Electron capture from Li²⁺ (n = 2) into Si¹³⁺ (n = 7)

An electron in ℝ³ has H = −½Δ − 14/r_A − 3/r_B in atomic units, with A and B fixed R apart. In ξ = (r_A+r_B)/R and η = (r_B−r_A)/R, the level 7iπ of SiLi¹⁶⁺ has axial angular momentum m = 1, no node in ξ and 5 nodes in η, and 8kπ has one more in η (the names are those of the united atom). How close do their energies E come for 8 ≤ R ≤ 13?

Bounds are rounded outwards (lower ones down, upper ones up). Percentages and the tables' bounds on the gap come from the printed numbers.

A's n = 7 parabolic state with n₁ = 0, n₂ = 5 has E ≈ −2 − 3/R − 45/(4R²) − 153/(4R³), and B's n = 2 state with n₂ = 0 has E ≈ −9/8 − 14/R + 28/(3R³). To order 1/R these uncertified curves meet at 11/(7/8) = 12.6, and with all their terms at 10.9. Their combinations have 5 + 0 = 5 or 6 nodes in η.

With E = −2p²/R², 2r_Ar_B(H−E) is the sum of X = −∂(ξ²−1)∂ + 1/(ξ²−1) + p²(ξ²−1) − 17Rξ on ξ > 1 and Y = −∂(1−η²)∂ + 1/(1−η²) + p²(1−η²) − 11Rη on |η| < 1. Both levels use X's lowest eigenvalue α, with Y's sixth or seventh β. Those never coincide, so 7iπ and 8kπ can't cross. As α + β grows with p and vanishes at a level, the level is above a trial energy exactly when α + β > 0 there. On Laguerre and Legendre series, X and Y are diagonal plus a sum of squares. Dropping the squares beyond a cut gives exact floors under α and β, and zeroing the coefficients beyond it gives ceilings.
At R = 10.95 and p = 12.03, 7iπ has α ≤ −153.5 and β ≤ 153.2, so α + β ≤ −0.3, and 8kπ has α ≥ −153.6 and β ≥ 153.8, so α + β ≥ 0.2. In Y, 144.7(1−η²) − 120.5η crests at η = −0.42 with the value 169.8, 16.7 above 7iπ's β ≈ 153.1, so the electron has to tunnel from B to A.

At 10.95, cuts at N Laguerre and L Legendre terms give:
N | L | 7iπ | 8kπ | apart by at least | time
2 | 12 | [−5.85, −2.40] | [−4.25, −2.14] | overlap | 9 ms
2 | 14 | [−3.26, −2.40] | [−2.67, −2.28] | overlap | 9 ms
2 | 16 | [−2.57, −2.41] | [−2.50, −2.37] | overlap | 9 ms
3 | 18 | [−2.437, −2.420] | [−2.409, −2.401] | 0.011 | 10 ms
3 | 20 | [−2.4232, −2.4218] | [−2.4048, −2.4034] | 0.017 | 10 ms
4 | 23 | [−2.4221, −2.4220] | [−2.4037, −2.4036] | 0.0183 | 10 ms

From 8 to 13 the two trade places. The last column has each one's probability (uncertified) of being on B's side of the crest in Y's potential.
R | 7iπ | 8kπ | gap ≤ | on B
8 | [−2.92, −2.91] | [−2.64, −2.63] | 0.29 | 0.85, 0.20
10.5 | [−2.474, −2.473] | [−2.437, −2.436] | 0.038 | 0.81, 0.18
10.8 | [−2.438, −2.437] | [−2.416, −2.415] | 0.023 | 0.61, 0.39
10.95 | [−2.42203, −2.42202] | [−2.40363, −2.40362] | 0.0185 | 0.38, 0.62
11.2 | [−2.404, −2.403] | [−2.380, −2.379] | 0.025 | 0.10, 0.90
11.5 | [−2.386, −2.385] | [−2.348, −2.347] | 0.039 | 0.02, 0.98
13 | [−2.33, −2.32] | [−2.21, −2.20] | 0.13 | <0.01, >0.99

A table says nothing between its rows, but the product RE falls as R grows, by the virial theorem. So on a stretch [x, y] the gap is at least (y × 8kπ's floor at y − x × 7iπ's ceiling at x)/y. For instance,
on [12.41, 13], (12.41×2.34 − 13×2.21)/13 ≥ 0.0238;
on [12, 12.41], (12×2.361 − 12.41×2.257)/12.41 ≥ 0.0259;
on [11.71, 12], (11.71×2.375 − 12×2.296)/12 ≥ 0.0216;
on [10.99, 11.042], (10.99×2.4185 − 11.042×2.3952)/11.042 ≥ 0.0119;
on [10.94, 10.99], (10.94×2.4229 − 10.99×2.4001)/10.99 ≥ 0.0117;
on [10.888, 10.94], (10.888×2.4279 − 10.94×2.4045)/10.94 ≥ 0.0118;
on [8.37, 9.24], (8.37×2.83 − 9.24×2.54)/9.24 ≥ 0.0235;
on [8, 8.37], (8×2.91 − 8.37×2.61)/8.37 ≥ 0.171.
22 stretches prove a gap of at least 0.0100, 49 stretches (0.8 s) prove 0.0170, and 99 stretches (1.6 s) prove 0.0181. So the least gap is in [0.0181, 0.0185], which fixes it to 2.2%; its top end is 1.6% of Li²⁺'s n = 2 binding energy.

The slopes of the two series differ by 11/R² − 22.5/R³ − 143/R⁴ = 0.0642 at R = 11.0. With that, Landau–Zener theory (no bound) gives even odds of capture in one passage at the radial speed π(0.0185)²/(2 ln 2 × 0.0642) = 0.012.